Delsarte–Yudin bounds for 30 pure states on ℂP⁴ with the logarithmic repulsion −ln r

N = 30 pure states of a system with 5 levels act as classical particles. Unit vectors x and y have the distance r = √(1 − |⟨x,y⟩|²). The energy E sums −ln r over all 435 pairs, and E₀ is its minimum.

Bounds are rounded outwards (lower ones down, upper ones up). Gaps come from the printed bounds.

With t = |⟨x,y⟩|², a pair has f(t) = −½ ln(1 − t). The zonal polynomials of ℂP⁴ are P₁ = (5t − 1)/4, P₂ = (21t² − 12t + 1)/10, P₃ = (84t³ − 84t² + 21t − 1)/20, P₄ = (330t⁴ − 480t³ + 216t² − 32t + 1)/35, … By the addition theorem, each structure factor S_k = 1 + (1/15) Σ_pairs P_k(t) is a sum of squares. For h = Σ c_k P_k,
E = 450 c₀ − 15 h(1) + Σ_pairs (f − h) + 15 Σ_(k≥1) c_k S_k,
so E₀ ≥ 450 c₀ − 15 h(1) if h ≤ f and c₁, c₂, … ≥ 0.

Where should h touch f? The uniform moments are ⟨t^j⟩ = 1/5, 1/15, 1/35, … If S₁ to S_m vanished, a particle's 29 partners would have Σ t^j = 30⟨t^j⟩ − 1 = 5, 1, −1/7, … up to j = m. Rule m, the Gauss or Radau quadrature for these sums, puts w partners at each root t of a polynomial. As f's derivatives are nonnegative, its Hermite interpolant there is an h ≤ f. Each has c_k ≥ 0, and proves E₀ ≥ 15 Σ w f. The last column is the rule's own 1 + Σ w P_(m+1)(t), which no real configuration can make negative. All entries are calculated from the unrounded t and w.
m | polynomial | t (w) | f(t) | lower bound | S_(m+1)
1 | 29t − 5 | 5/29 (29) | 0.09462 | 41.160 | −0.29
2 | t(5t − 1) | 0 (4), 1/5 (25) | 0, 0.1116 | 41.8394158 | 1.4
At m = 3, 7t² + 16t − 3 has a root outside (0, 1). Rule 2 has S₄ = 1.1, S₅ = 0.77, S₆ = 1.2, S₇ = 0.93, S₈ = 0.99, and nothing negative up to k = 14, so by duality those degrees add nothing.

The best of 1000 numerical descents has, numerically, the same distances around every particle. Its pairs lie at t = 0 (×60), 1/5 (×375), where f = 0, 0.1116. Its verified energy gives 41.8394158 ≤ E₀ ≤ 41.8394159. Random positions average 54.38, so the correlation energy (the amount that the upper bound saves) is 12.54. Relative to the correlation energy, the gap is 5.4% at degree 1 and under 10⁻⁵% at 2.

This configuration is thus optimal to the accuracy shown. Numerically it has S₁ = 0, S₂ = 0, S₃ = 1.44, S₄ = 1.06.